The one-dimensional soft-Coulomb model of [He–H–He–H]²⁺

Four electrons on a continuous line repel by w(r) = 1/√(r² + 1), in atomic units. Fixed nuclei of charges 2, 1, 2 and 1 at x = −3, −0.5, 1 and 3 attract each with v(x) = −2/√((x + 3)² + 1) − 1/√((x + 0.5)² + 1) − 2/√((x − 1)² + 1) − 1/√((x − 3)² + 1). E is the lowest singlet. Nuclear repulsion is not included.

Bounds, including those on v and orbital energies, are rounded outwards (lower ones down, upper ones up). Gaps come from the printed numbers.

Cutting the line at ±10 with Neumann conditions can only lower E, and v ≥ −0.646 outside. With one, two, three or four electrons out there, their repulsion dropped and the rest bounded as below, the energy is at least −7.487 − 0.646 = −8.133, −5.567 − 2 × 0.646 = −6.859, −3.105 − 3 × 0.646 = −5.043 or −4 × 0.646 = −2.584. So a lower bound for |x| < 10 holds on the whole line, up to −8.133.

At the nuclei, v(−3) = −2 − 1/√7.25 − 2/√17 − 1/√37 = −3.021, v(−0.5) = −2/√7.25 − 1 − 2/√3.25 − 1/√13.25 = −3.127, v(1) = −2/√17 − 1/√3.25 − 2 − 1/√5 = −3.487 and v(3) = −2/√37 − 1/√13.25 − 2/√5 − 1 = −2.498. Inside the cuts, orbitals 1 to 6 have energies of at least −3.105, −2.673, −2.345, −1.925, −1.526, −1.199. Dropping w gives E ≥ −2 × 3.105 − 2 × 2.673 = −11.556.

A preliminary trial state gives E ≤ −8.83. Bazley's inequality w ≥ P[P(w + c)⁻¹P]⁻¹P − c holds for any projection P and shift c > 0. If P keeps the orbital products with energy under the cutoff −8.83 + 6c, all others stay at or above −8.83, and a finite matrix gives the bound. Projected singly, the pairs in the orbitals (1,1,2,2), even or odd under exchange, would trade means for harmonic means:
pair | number | ⟨w⟩ | 1/⟨1/(w + 0.1)⟩ − 0.1
(1,1) even | 1 | 0.714 | 0.642
(1,2) odd | 3 | 0.454 − 0.078 ≈ 0.376 | 0.337
(1,2) even | 1 | 0.454 + 0.078 ≈ 0.532 | 0.435
(2,2) even | 1 | 0.578 | 0.452
First order is about −11.556 + 0.714 + 3 × 0.376 + 0.532 + 0.578 ≈ −8.604. The cutoff −8.23 keeps 124 singlets and gives −8.849. The best trial state's main configurations in the first eight orbitals have these uncertified weights.
orbitals | energy | in that matrix's lowest state | in the best trial state
(1,1,2,2) | −2 × 3.105 − 2 × 2.673 = −11.556 | 0.7512 | 0.7480
(1,1,2,4) | −2 × 3.105 − 2.673 − 1.925 = −10.808 | 0.0883 | 0.0892
(1,2,2,3) | −3.105 − 2 × 2.673 − 2.345 = −10.796 | 0.0843 | 0.0843
(1,1,2,3) | −2 × 3.105 − 2.673 − 2.345 = −11.228 | 0.0351 | 0.0342
(1,1,3,3) | −2 × 3.105 − 2 × 2.345 = −10.900 | 0.0111 | 0.0116
(1,2,2,4) | −3.105 − 2 × 2.673 − 1.925 = −10.376 | 0.0073 | 0.0079
(1,1,2,6) | −2 × 3.105 − 2.673 − 1.199 = −10.082 | 0.0041 | 0.0044
all others | – | 0.0186 | 0.0204

Rayleigh–Ritz with walls at ±10 gives upper bounds, and gaps are relative to w's effect, 2.72.
c | cutoff | Neumann states | lower | upper | gap | time
0.1 | −8.23 | 124 | −8.8482 | −8.8385 | 0.36% | 0.12 s
0.3 | −7.03 | 374 | −8.8429 | −8.8395 | 0.13% | 0.24 s
0.5 | −5.83 | 913 | −8.8412 | −8.8398 | 0.051% | 0.73 s
So −8.8412 ≤ E ≤ −8.8398. Removing electrons in turn (the least spin is lowest, by Lieb–Mattis) leaves [He–H–He–H]³⁺ in [−7.48639, −7.48610], costing 1.35341 to 1.35510, then [He–H–He–H]⁴⁺ in [−5.56636, −5.56635], costing 1.91974 to 1.92004, then [He–H–He–H]⁵⁺ in [−3.10476, −3.10475], costing 2.46159 to 2.46161.

Moving the four nuclei gives:
spacings | nuclear repulsion | that plus E
1.5, 0.5, 1 | 7.2885 | [−3.6534, −3.6509]
2, 1, 1.5 | 5.4882 | [−4.2979, −4.2961]
2.5, 1.5, 2 | 4.32027 | [−4.5210, −4.5195]
3, 2, 2.5 | 3.5354 | [−4.5718, −4.5688]
4, 3, 3.5 | 2.5743 | [−4.5245, −4.5187]
So along this path the total has a local minimum between (2.5, 1.5, 2) and (4, 3, 3.5).